A moment bootstrap for the Kondo lattice model on the comb at n = 2/3

Spin-½ electrons move on an infinite one-dimensional lattice with sites A and B in each cell. Each site i also has a localized spin ½, labelled i′. Each cell's bonds, with the far end's cell offset in brackets, are of two types:
  α (backbone): A–A(1), with t = 1
  β (teeth): A–B, with t = 1.5
Coordination numbers are 3 for A, and 1 for B.

  H = −Σ_bonds t T_ij + Σ_sites J_K S_i·S_i′,

with T_ij = Σ_σ (c†_iσ c_jσ + h.c.), n_i = n_i↑ + n_i↓ and S_i the spin at i. Here J_K = 4. There are n = 2/3 electrons per site, or 4/3 per cell, and e is the ground-state energy per site. Which families of operators raise the lower bound on e most?

Bounds on e are rounded outwards (lower ones down, upper ones up). Gaps and percentages come from the rounded bounds.

For any operators O_a, the matrix ⟨O_a† O_b⟩ is positive semidefinite. The expectation values (moments) of a ground state averaged over the symmetries of H obey this. So the least energy of all symmetric moments that do, and that have the given density, is a lower bound, which a sum of squares certifies. Sites are named by position, so B1 is site B of cell 1. The equations of motion
  [c↑(A1), H] = −[c↑(A0) + c↑(A2)] − 1.5 c↑(B1) + 2(S(A1′)·σ c(A1))↑,
  [c↑(B0), H] = −1.5 c↑(A0) + 2(S(B0′)·σ c(B0))↑
suggest which O to try, with σ the Pauli matrices.

Positive density matrices on single bonds, kept throughout, give e ≥ −2.88447. At that optimum the amplitudes g = ⟨c†_i↑ c_j↑⟩ around the unprimed orbital of site A have Σg² = 2 × 0.271² + 0.225² ≈ 0.198, within Pauli's limit ⟨n↑⟩(1 − ⟨n↑⟩) = 0.319 × 0.681 ≈ 0.217. Operators are taken from windows: those of radius 0 to 3, counted in bonds, around the site B0 hold 1, 2, 4 and 8 sites. Taking as O every c_i and c†_i in the largest window gives −2.87776. That optimum has Σg² = 2 × 0.2547² + 0.2158² ≈ 0.176. The orbital is empty, spin up, spin down or doubly occupied with probabilities 0.3800, 0.29165, 0.29165 and 0.0367, for which Cauchy–Schwarz allows 0.29165(√0.3800 + √0.0367)² ≈ 0.190. Adding b_iσ = (2n_i,−σ − 1)c_iσ and S_i′ c_i gives −2.62245. With windows of radius 0, 1, 2 and 3 this bound is −2.88447, −2.88447, −2.63476 and −2.62245.

Upper bounds come from trial states. Uncorrelated sites, filled at random so as to minimize just the on-site terms, have energy −2. A Fermi sea among frozen local spins in a tripled cell (a net spin of 0.09 per site, densities that differ by up to 0.35 on equivalent sites) gives e ≤ −1.61622. Matrix-product states of bond dimension 16, 40 and 100 give e ≤ −2.54707, −2.55120 and −2.55167, the last with Sᶻ = 1/3 per cell. A gap is the distance from a lower bound to −2.55167, relative to the energy −2 + 2.55167 = 0.55167 gained over the uncorrelated sites.

Each round now tries every remaining family and keeps the best. One-site operators fill the window of radius 3, and the others that of radius 2, which has 3 bonds. Here a pair i, j is a bond; a triple i, j, k is any three connected sites; l is two bonds from i; ñ_i = n_i − 1. Adjoints and all spin components are included, and an index may be primed. A ground state also has ⟨[H, O]⟩ = 0, which is tried for number-conserving O of low degree whose equation needs no new moments. Each entry is the rise of the rounded lower bound, in percent of the distance 0.07078 from −2.62245 to the upper bound, and 0 stands for anything under 0.05.
family | new moments at first | round 1 | round 2 | round 3 | round 4 | round 5 | round 6
{n_i, n_i², S_i S_i′, S_i, c†_i c_j} | 148 | 0 | 0.1 | 0 | 3.0 | 2.7 | 2.2
{c_i c_i, c_i c_j} | 19 | 0 | 0 | 0 | 0 | 0 | 0
ñ_i c_j | 50 | 1.2 | 2.1 | 2.1 | 1.8 | 3.2 | 4.5
S_i c_j | 147 | 28.9 | kept | kept | kept | kept | kept
c†_i c_j c_j | 49 | 14.8 | 3.9 | 2.7 | 3.3 | 4.2 | kept
S_i S_j | 33 | 0 | 0 | 0 | 0 | 0 | 0
{c†_i b_j, b†_i b_j} | 26 | 0 | 0 | 0 | 0 | 0 | 0
S_i b_j | 147 | 14.7 | 8.3 | kept | kept | kept | kept
c†_i c_j c_k | 230 | 0.1 | 3.0 | 4.8 | 4.6 | kept | kept
ñ_i ñ_j c_k | 172 | 0 | 0 | 0 | 0 | 0.4 | 1.4
ñ_i c_l | 67 | 0 | 0 | 0 | 0.7 | 1.0 | 1.0
S_i S_l | 44 | 0 | 0.1 | 0.1 | 0.1 | 0 | 0
⟨[H, O]⟩ = 0 | 0 | 12.8 | 5.7 | 5.3 | kept | kept | kept
Once ⟨[H, O]⟩ = 0 is in, the gain from {n_i, n_i², S_i S_i′, S_i, c†_i c_j} grows from 0% to 3.0%. Once S_i c_j is in, the gain from c†_i c_j c_k grows from 0.1% to 3.0%. Most of what c†_i c_j c_j offered in round 1 is also supplied by S_i c_j.

In the ladder each row adds to those above it. The last columns are some uncertified means at one optimum. Sums and limits use their unrounded values.
added | moments | largest matrix | seconds for this solve alone | lower bound | gap | S_i·S_i′ on A | S_i·S_i′ on B | T_ij on α | T_ij on β | Σg² | its Cauchy–Schwarz limit
bonds only | 88 | 10 | <0.1 | −2.88447 | 60% | −0.344 | −0.489 | 1.084 | 0.902 | 0.198 | 0.196
c_i | 96 | 10 | <0.1 | −2.87776 | 59% | −0.383 | −0.478 | 1.019 | 0.863 | 0.176 | 0.190
{b_i, S_i′ c_i} | 153 | 24 | <0.1 | −2.62245 | 13% | −0.388 | −0.520 | 0.513 | 0.733 | 0.066 | 0.158
S_i c_j | 300 | 36 | 0.1 | −2.60197 | 9.1% | −0.388 | −0.521 | 0.490 | 0.719 | 0.062 | 0.164
S_i b_j | 455 | 48 | 0.3 | −2.59607 | 8.0% | −0.387 | −0.520 | 0.490 | 0.715 | 0.062 | 0.165
⟨[H, O]⟩ = 0 | 455 | 48 | 0.3 | −2.59229 | 7.4% | −0.380 | −0.532 | 0.488 | 0.701 | 0.060 | 0.167
c†_i c_j c_k | 740 | 66 | 0.8 | −2.58901 | 6.8% | −0.379 | −0.536 | 0.478 | 0.695 | 0.059 | 0.166
c†_i c_j c_j | 779 | 72 | 0.9 | −2.58607 | 6.2% | −0.376 | −0.539 | 0.473 | 0.691 | 0.058 | 0.166
ñ_i c_j | 821 | 78 | 1 | −2.58287 | 5.7% | −0.369 | −0.548 | 0.472 | 0.685 | 0.057 | 0.166

From the bound −2.58287 after round 6, leaving out {b_i, S_i′ c_i} costs 0.07721; c_i costs 0.03101; S_i c_j costs 0.00931; ⟨[H, O]⟩ = 0 costs 0.00479; c†_i c_j c_j costs 0.00390; c†_i c_j c_k costs 0.00360; ñ_i c_j costs 0.00320; S_i b_j costs 0.00186.

The gap 0.03120 of the best bound splits among the terms of H by the difference of their uncertified means:
term | coefficient per site | mean in the bound | in the best trial state | part of the gap
S_i·S_i′ on A | 2 | −0.3689 | −0.3866 | −0.0354
S_i·S_i′ on B | 2 | −0.5478 | −0.5258 | 0.0440
T_ij on α bonds | −0.5 | 0.4719 | 0.4228 | 0.0246
T_ij on β bonds | −0.75 | 0.6847 | 0.6873 | −0.0020

Result: −2.58287 ≤ e ≤ −2.55167, a gap of 5.7%.